Shooting with a truncated series for a linear-plus-quadratic potential on the line

(a) A particle on the line has H = −d²/dx² + V with V = x² + 9|x| (ħ²/2m = 1). E₀ is its lowest energy among odd states. Enclose E₀ with a few terms of a Taylor series.
(b) As in (a), with V = 4x² + 9|x|.

(a) Writing ψ = xf(|x|) makes f a radial function in 3 dimensions, with ∇²f = f″ + 2f′/x and weight x². Below, x stands for |x|.

Solve (H − E)Pφ = 0 by a series P = Σcₙxⁿ with c₀ = 1, and cut it off, leaving (H − E)Pφ = Rφ. If P > 0 and R ≥ 0, Barta's inequality gives E₀ ≥ E. If R ≤ 0 up to a first zero of P, then Pφ cut off there is a trial state, and E₀ ≤ E.

With E = 10 and φ = e^(−2x), n(n + 1)cₙ = 4ncₙ₋₁ − 14cₙ₋₂ + 9cₙ₋₃ + cₙ₋₄. So c₁ = 4/2 = 2, c₂ = (16 − 14)/6 = 1/3, c₃ = (4 − 28 + 9)/12 = −5/4, c₄ = (−20 − 14/3 + 18 + 1)/20 = −17/60 and c₅ = (−17/3 + 35/2 + 3 + 2)/30 = 101/180. Stopping there,
  P = 101x⁵/180 − 17x⁴/60 − 5x³/4 + x²/3 + 2x + 1 = (x − 3/2)²(101x³/180 + 7x²/5 + 40x/27 + 4/9) + 89x³/432 + 71x²/60 > 0
  R = 101x⁷/180 + 143x⁶/30 − 1049x⁵/90 + 391x⁴/60 = (101/180)x⁵(x − 1)² + (53/9)x⁴(x − 21/20)² + 3x⁵/20 + 29x⁴/1200 ≥ 0
so E₀ ≥ 10.

With E = 12 and φ = e^(−5x/2), n(n + 1)cₙ = 5ncₙ₋₁ − (73/4)cₙ₋₂ + 9cₙ₋₃ + cₙ₋₄. So c₁ = 5/2, c₂ = (25 − 73/4)/6 = 9/8 and c₃ = (135/8 − 365/8 + 9)/12 = −79/48. Stopping there,
  P(2) = 1 + 5 + 9/2 − 79/6 < 0
  −R = 79x⁵/48 + 219x⁴/16 − 8191x³/192 + 2875x²/96 = x²(x − 1)²(79x/48 + 47/48) + 16x²(x − 4/3)² + 61x³/192 + 151x²/288 ≥ 0 up to x = 2
so E₀ ≤ 12.

So 10.00 ≤ E₀ ≤ 12.00, a gap of 19% of the height above the bottom of the well. Numerically (uncertified) E₀ ≈ 10.750. On the same scale the lower bound misses it by 7.0%, and the upper by 12%.

(b) With E = 11 and φ = e^(−2x), n(n + 1)cₙ = 4ncₙ₋₁ − 15cₙ₋₂ + 9cₙ₋₃ + 4cₙ₋₄. So c₁ = 4/2 = 2, c₂ = (16 − 15)/6 = 1/6, c₃ = (2 − 30 + 9)/12 = −19/12, c₄ = (−76/3 − 5/2 + 18 + 4)/20 = −7/24 and c₅ = (−35/6 + 95/4 + 3/2 + 8)/30 = 329/360. Stopping there,
  P = 329x⁵/360 − 7x⁴/24 − 19x³/12 + x²/6 + 2x + 1 = (x − 3/2)²(329x³/360 + 50x²/27 + 40x/27 + 4/9) + 323x⁴/540 + 1877x³/4320 > 0
  R = 329x⁷/90 + 847x⁶/120 − 68x⁵/3 + 509x⁴/40 = x⁴(x − 1)²(329x/90 + 4453/360) + 2x⁴(x − 19/48)² + 27x⁴/640 ≥ 0
so E₀ ≥ 11.

With E = 14 and φ = e^(−5x/2), n(n + 1)cₙ = 5ncₙ₋₁ − (81/4)cₙ₋₂ + 9cₙ₋₃ + 4cₙ₋₄. So c₁ = 5/2, c₂ = (25 − 81/4)/6 = 19/24 and c₃ = (95/8 − 405/8 + 9)/12 = −119/48. Stopping there,
  P(2) = 1 + 5 + 19/6 − 119/6 < 0
  −R = 119x⁵/12 + 919x⁴/48 − 4309x³/64 + 3755x²/96 = x²(x − 1)²(119x/12 + 1871/48) + 137x³/192 + 13x²/96 ≥ 0 up to x = 2
so E₀ ≤ 14.

So 11.0 ≤ E₀ ≤ 14.0, a gap of 24% of the height above the bottom of the well. Numerically (uncertified) E₀ ≈ 12.34. On the same scale the lower bound misses it by 11%, and the upper by 13%.